Slicing a planar region

(a) A particle is confined by hard walls to |x| < 1 and 0 < y < w, where w = 1/4 + x/16. Enclose the lowest eigenvalue E₀ of −∇².
(b) As in (a), with w = 1/3 + x/12.

Bounds are rounded outwards (lower ones down, upper ones up), and the constants 5.78 and 49/5 are rounded down. Gaps and percentages come from the rounded numbers as printed.

(a) As
  5/16 − w = 1/16 − x/16 = (1/16)(1 − x) ≥ 0
the region fits in a rectangle, and E₀ ≥ π²(1/4 + 256/25) = 1049π²/100 > 103.5. The region's area is 1/2, so by Faber–Krahn, with the unit disc's level above 5.78, E₀ ≥ 5.78π/(1/2) = 289π/25 > 36.3.

Each vertical slice costs at least π²/w², and π² > 49/5. So for any f(x) > 0, E₀ ≥ inf U with U = 49/(5w²) − f″/f.

f = e^(6x − 7x²/2) has −f″/f = −29 + 84x − 49x², and
  (4 + x)²(U − 106) = 1744/5 + 264x − 247x² − 308x³ − 49x⁴ = (1 − x)[(1 + x)[(1 + x)(259 + 49x) + 37] + 44] + 44/5 ≥ 0
so E₀ ≥ 106.

f = (1 − x²)e^(x/2) has −f″/f = −(7 + x)/(4(x − 1)), and
  (1 − x)(4 + x)²(U − 237/2) = 3204/5 − 7714x/5 + 3333x²/4 + 475x³/4 = (x − 4/5)²(891 + 475x/4) + (529/4)(x − 84/115)² ≥ 0
so E₀ ≥ 237/2 = 118.5.

The state g(x)√(2/w) sin(πy/w) has the energy ∫[g′² + π²g²/w² + (π²/3 + 1/4)g²w′²/w²] and the squared norm ∫g², if g(±1) = 0. For g = 4(1 + x)⁵(1 − x)w = 1 + 17x/4 + 6x² + 5x³/4 − 5x⁴ − 21x⁵/4 − 2x⁶ − x⁷/4,
  ∫g′² = 289/8 + 469/4 − 2205/8 − 57/2 + 2055/8 + 1887/44 + 49/104 = 21376/143
  ∫g²/w² = 32 + 832/3 + 96 − 384 + 160/3 + 832/11 + 32/13 = 65536/429
  ∫g²w′²/w² = 1/8 + 13/12 + 3/8 − 3/2 + 5/24 + 13/44 + 1/104 = 256/429
  ∫g² = 2 + 481/24 + 293/20 − 1713/56 − 19/6 + 751/88 + 53/52 + 1/120 = 187648/15015
so E₀ ≤ [21376/143 + 64/429 + π²(65536/429 + 256/1287)]/(187648/15015) < 132.8.

So 118.5 ≤ E₀ ≤ 132.8, a gap of 11% of E₀ itself. Numerically (uncertified) E₀ ≈ 131.93. On the same scale the lower bounds 103.5, 36.3, 106.0 and 118.5 miss it by 22%, 72%, 20% and 10%, and the upper by 0.66%.

(b) As
  5/12 − w = 1/12 − x/12 = (1/12)(1 − x) ≥ 0
the region fits in a rectangle, and E₀ ≥ π²(1/4 + 144/25) = 601π²/100 > 59.3. The region's area is 2/3, so by Faber–Krahn, with the unit disc's level above 5.78, E₀ ≥ 5.78π/(2/3) = 867π/100 > 27.2.

f = (1 − x)^(1/2) (1 + x) has −f″/f = −(3x − 5)/(4(1 + x)(x − 1)²), and
  (1 + x)(1 − x)²(4 + x)²(U − 6356/95) = 34268/95 − 83406x/95 + 46691x²/380 + 358003x³/380 − 44492x⁴/95 − 6356x⁵/95 = (x − 3/4)²[(1 + x)[(1 − x)(54026/95 + 6356x/95) + 299/5] + 173/40] + 3043/640 ≥ 0
so E₀ ≥ 6356/95 > 66.9.

f = (1 − x²)e^(x/2) has −f″/f = −(7 + x)/(4(x − 1)), and
  (1 − x)(4 + x)²(U − 70) = 1596/5 − 4166x/5 + 1975x²/4 + 281x³/4 = (x − 2/3)²(115211/660 + 281x/4) + (22707/55)(x − 599/783)² ≥ 0
so E₀ ≥ 70.

For g = 3(1 + x)⁴(1 − x)w = 1 + 13x/4 + 11x²/4 − 3x³/2 − 7x⁴/2 − 7x⁵/4 − x⁶/4,
  ∫g′² = 169/8 + 2/3 − 305/4 + 1033/14 + 1897/72 + 9/22 = 31936/693
  ∫g²/w² = 18 + 78 − 252/5 − 36 + 26 + 18/11 = 2048/55
  ∫g²w′²/w² = 1/8 + 13/24 − 7/20 − 1/4 + 13/72 + 1/88 = 128/495
  ∫g² = 2 + 257/24 − 147/40 − 33/4 + 43/12 + 7/8 + 1/104 = 1024/195
so E₀ ≤ [31936/693 + 32/495 + π²(2048/55 + 128/1485)]/(1024/195) < 79.0.

So 70.0 ≤ E₀ ≤ 79.0, a gap of 11% of E₀ itself. Numerically (uncertified) E₀ ≈ 78.42. On the same scale the lower bounds 59.3, 27.2, 66.9 and 70.0 miss it by 24%, 65%, 15% and 11%, and the upper by 0.74%.